Is Seidl's plan optimal for three electrons with a softened Coulomb repulsion?

On a continuous line, the unit cells from x = 0 to 8 have constant densities ρ = A 0.25, B 0.15, C 0.45, D 0.7, E 0.55, F 0.2, G 0.2, H 0.5. Pairs at distance d repel with w = 1/√(d² + 25). V is the least mean repulsion of any plan, a joint distribution of the 3 positions with density ρ.

Bounds on V are rounded outwards (lower ones down, upper ones up), and percentages come from the printed numbers. Numbers after “at least” are rounded down, and those after “within” up, as is the constant κ.

With ∫xρ = 12.55 and ∫x²ρ = 65.80, the mean d² of a pair is at most (65.80 − 157.5/3) = 13.3, which would need a fixed centre of mass. As w is falling and convex in d², V ≥ 0.484.

The running totals of ρ are 0.25, 0.4, 0.85, 1.55, 2.1, 2.3, 2.5, 3. Seidl's plan puts particles where they reach t, t + 1 and t + 2, for t uniform in (0, 1), moving linearly through
t | positions | repulsion, at the unrounded positions
0 | 0, 3.21, 4.82 | 0.503
0.1 | 0.4, 3.36, 5 | 0.509
0.25 | 1, 3.57, 5.75 | 0.506
0.3 | 1.33, 3.64, 6 | 0.509
0.4 | 2, 3.79, 6.5 | 0.513
0.5 | 2.22, 3.93, 7 | 0.504
0.55 | 2.33, 4, 7.1 | 0.504
0.85 | 3, 4.55, 7.7 | 0.506
1 | 3.21, 4.82, 8 | 0.504
Integrating over t gives V ≤ 0.5066027. The plan would be optimal if w were convex in d, but w is concave below d ≈ 3.54. The tangent at d = 6.37 stays under w down to 0, and using it on that stretch makes w convex and gives V ≥ 0.4869426. The two differ because neighbours come within 1.55.

A plan on cell centres becomes a continuous one, with the same distances, when all particles slide together across their cells. This one gives V ≤ 0.5036:
probability | cells | d | repulsion, rounded
0.1 | AEE | 4, 4, 0 | 0.1562 + 0.1562 + 0.2000 = 0.5124
0.15 | AEF | 4, 5, 1 | 0.1562 + 0.1414 + 0.1961 = 0.4937
0.05 | BEF | 3, 4, 1 | 0.1715 + 0.1562 + 0.1961 = 0.5238
0.1 | BEG | 3, 5, 2 | 0.1715 + 0.1414 + 0.1857 = 0.4986
0.05 | CDG | 1, 4, 3 | 0.1961 + 0.1562 + 0.1715 = 0.5238
0.35 | CDH | 1, 5, 4 | 0.1961 + 0.1414 + 0.1562 = 0.4937
0.05 | CEG | 2, 4, 2 | 0.1857 + 0.1562 + 0.1857 = 0.5276
0.15 | DDH | 0, 4, 4 | 0.2000 + 0.1562 + 0.1562 = 0.5124

For a lower bound, take any plan and round each coordinate up or down at random, independently and without bias, to a mesh of spacing h. That adds a variance of h²/6 on average, so if w″ ≤ κ the repulsion rises by at most κh²/6 for each pair, or κh²/2 in all. Here w″ peaks at d² = 37.5, and κ = 0.00162 suffices. Whatever the plan, each cell's weight goes equally to its ends, giving node occupations m. So for any potential u on the nodes, the rounded plan costs at least the mesh bound, Σmu + min(repulsion − Σu), minimized over all their configurations. For h = 1, with an optimal u rounded:
x = 0, 1, 2, 3, 4, 5, 6, 7, 8: m = 0.125, 0.2, 0.3, 0.575, 0.625, 0.375, 0.2, 0.35, 0.25; u = 0, 0.0295, 0.0585, 0.0831, 0.0939, 0.0831, 0.0585, 0.0295, 0
Rounded down, Σmu is 0.18310 and the minimum is 0.31664, with particles at 0, 5 and 5.

Finer meshes, with upper bounds from sliding plans across cells of side h (the best of which stands for V in gap/V), give
h | nodes | mesh bound | κh²/2, rounded up | V ≥ | V ≤ | gap/V | time
1 | 9 | 0.4997 | 0.0009 | 0.4988 | 0.5036 | 0.96% | 0.02 s
1/2 | 17 | 0.50105 | 0.00021 | 0.50084 | 0.50191 | 0.21% | 0.01 s
1/4 | 33 | 0.501326 | 0.000051 | 0.501275 | 0.501552 | 0.055% | 0.02 s
1/8 | 65 | 0.501407 | 0.000013 | 0.501394 | 0.501462 | 0.014% | 0.07 s
1/16 | 129 | 0.5014265 | 0.0000032 | 0.5014233 | 0.5014404 | 0.0034% | 0.2 s
1/32 | 257 | 0.5014315 | 0.0000008 | 0.5014307 | 0.5014351 | 0.00088% | 1 s

In the finest mesh plan, particles can coincide, and the centre of mass has variance 0.26, against 0.66 in Seidl's. A particle's mean distance to its nearest neighbour, by its cell, is (uncertified)
cell | A | B | C | D | E | F | G | H
Seidl's plan | 2.89 | 2.18 | 1.65 | 1.80 | 1.60 | 2.00 | 2.71 | 3.14
mesh plan | 4.09 | 2.73 | 1.25 | 0.75 | 1.00 | 1.04 | 2.41 | 3.93

The best of these bounds are 0.5014307 ≤ V ≤ 0.5014351, so Seidl's plan is too high by at least 1.0%. Changing the range in w = 1/√(d² + s), and taking the better of the mesh h = 1/16 and the bounds from Seidl's plan:
s | V ≥ | V ≤ | Seidl's plan | which is
2.25 | 0.94154 | 0.94168 | 0.94168 | within 0.015%, but not proved optimal
9 | 0.701718 | 0.701765 | 0.705068 | too high by at least 0.47%
64 | 0.34462 | 0.34464 | 0.34710 | too high by at least 0.71%
225 | 0.194584 | 0.194586 | 0.195233 | too high by at least 0.33%